The spin of four strongly repelling electrons on a seven-site cluster with 13 bonds

The seven sites have one orbital each, and the 13 bonds are 1–2–3–4–5–6, 1–3, 1–4, 1–6, 2–6, 2–7, 3–5, 3–6 and 4–6. The Hamiltonian is H = −Σ tᵢⱼhᵢⱼ + U Σ nᵢ↑nᵢ↓, where hᵢⱼ = Σσ (c†ᵢσ cⱼσ + h.c.) hops along a bond. The hopping tᵢⱼ is 0.5 on 1–2, and 1 on the other bonds.

This finite Hubbard model holds four electrons, and E(S) is its lowest energy with total spin S. Which spin does the ground state have at large U, and from which U on can that be proved?

Each U that suffices for the proof is rounded up, as are bounds marked ≤. Ratios come from the printed numbers.

The one-electron levels are −4.0184, −1, 0, 0.5768, 1, 1.5000 and 1.9416. The fully polarized state fills the lowest four, for an energy of −4.4416 at any U. Let T be the hopping, P project on states with no doubly occupied site, and Q = 1 − P. At U = ∞ only PTP is left.

S | multiplets in P | in Q | lowest of T | lowest of PTP
0 | 70 | 126 | −10.0368 | −6.142513
1 | 105 | 105 | −9.0368 | −6.134116
2 | 35 | 0 | −4.4416 | −4.441627

The singlet wins at U = ∞, and since that state feels no repulsion, its energy E* ≈ −6.142513 is an upper bound at every U. For another spin, let γ be the height of PTP above E*, and κ the depth of T below E*, so that Q(H − E*)Q ≥ U − κ. With B = QTP, the Schur complement shows that this spin lies above E* once U > κ + ‖B(PTP − E*)⁻¹B†‖, and more crudely once U > κ + ‖B‖²/γ. For S = 1 the crude value is about 2.8943 + 18.814/0.008397. Keeping all of QHQ gives the exact U at which the spin passes E*. Each value is rounded up and verified (0.02 s in all), and covers every larger U. S = 2 has no states in Q, and stays above E*.

S | κ | γ | ‖B‖² | U that suffices: crude | with the resolvent | with all of QHQ
1 | 2.8943 | 0.008397 | 18.814 | 2244 | 2003 | 1996

So the ground state is a singlet for every U ≥ 1996. The crude test asks for 1.12 times that, and the resolvent for 1.00 times. The singlet's own energy is lower at finite U, and an upper bound found at one U holds for all smaller U. Using it in place of E* extends the proof a step at a time.

from U | E(0) ≤ | first other spin to reach it | proved down to U
1996 | −6.1515 | 1 | 962
962 | −6.1613 | 1 | 614
614 | −6.1719 | 1 | 441
441 | −6.1833 | 1 | 338
338 | −6.1956 | 1 | 270
270 | −6.2088 | 1 | 221
221 | −6.2233 | 1 | 185
185 | −6.2388 | 1 | 157

Together these prove S = 0 for all U ≥ 157, where we stop. Uncertified values of E(S) − E*, for the spins that depend on U, are:

U | S = 0 | S = 1
10 | −1.299 | −1.142
20 | −0.764 | −0.682
50 | −0.339 | −0.302
100 | −0.175 | −0.153
200 | −0.089 | −0.074
500 | −0.036 | −0.025
1000 | −0.018 | −0.008

Other electron numbers N < 7 go the same way. Near ties at U = ∞ are left undecided.

N | E* | other S | κ | γ | ‖B‖² | U with the resolvent | with all of QHQ
2 | −6.3530 (S = 0) | 1 | −1.3346 | 1.3346 | 0.00 | 0 | 0
3 | −6.9008 (S = 1/2) | 3/2 | −1.8824 | 1.8824 | 0.00 | 0 | 0
5 | −4.8361 (S = 1/2) | 3/2 | 3.6239 | 0.0102 | 18.65 | 1785 | 1778
5 | the same | 5/2 | −1.3945 | 1.3945 | 0.00 | 0 | 0
6 | −2.641 (S = 0 or 1, within 0.01) | – | – | – | – | – | –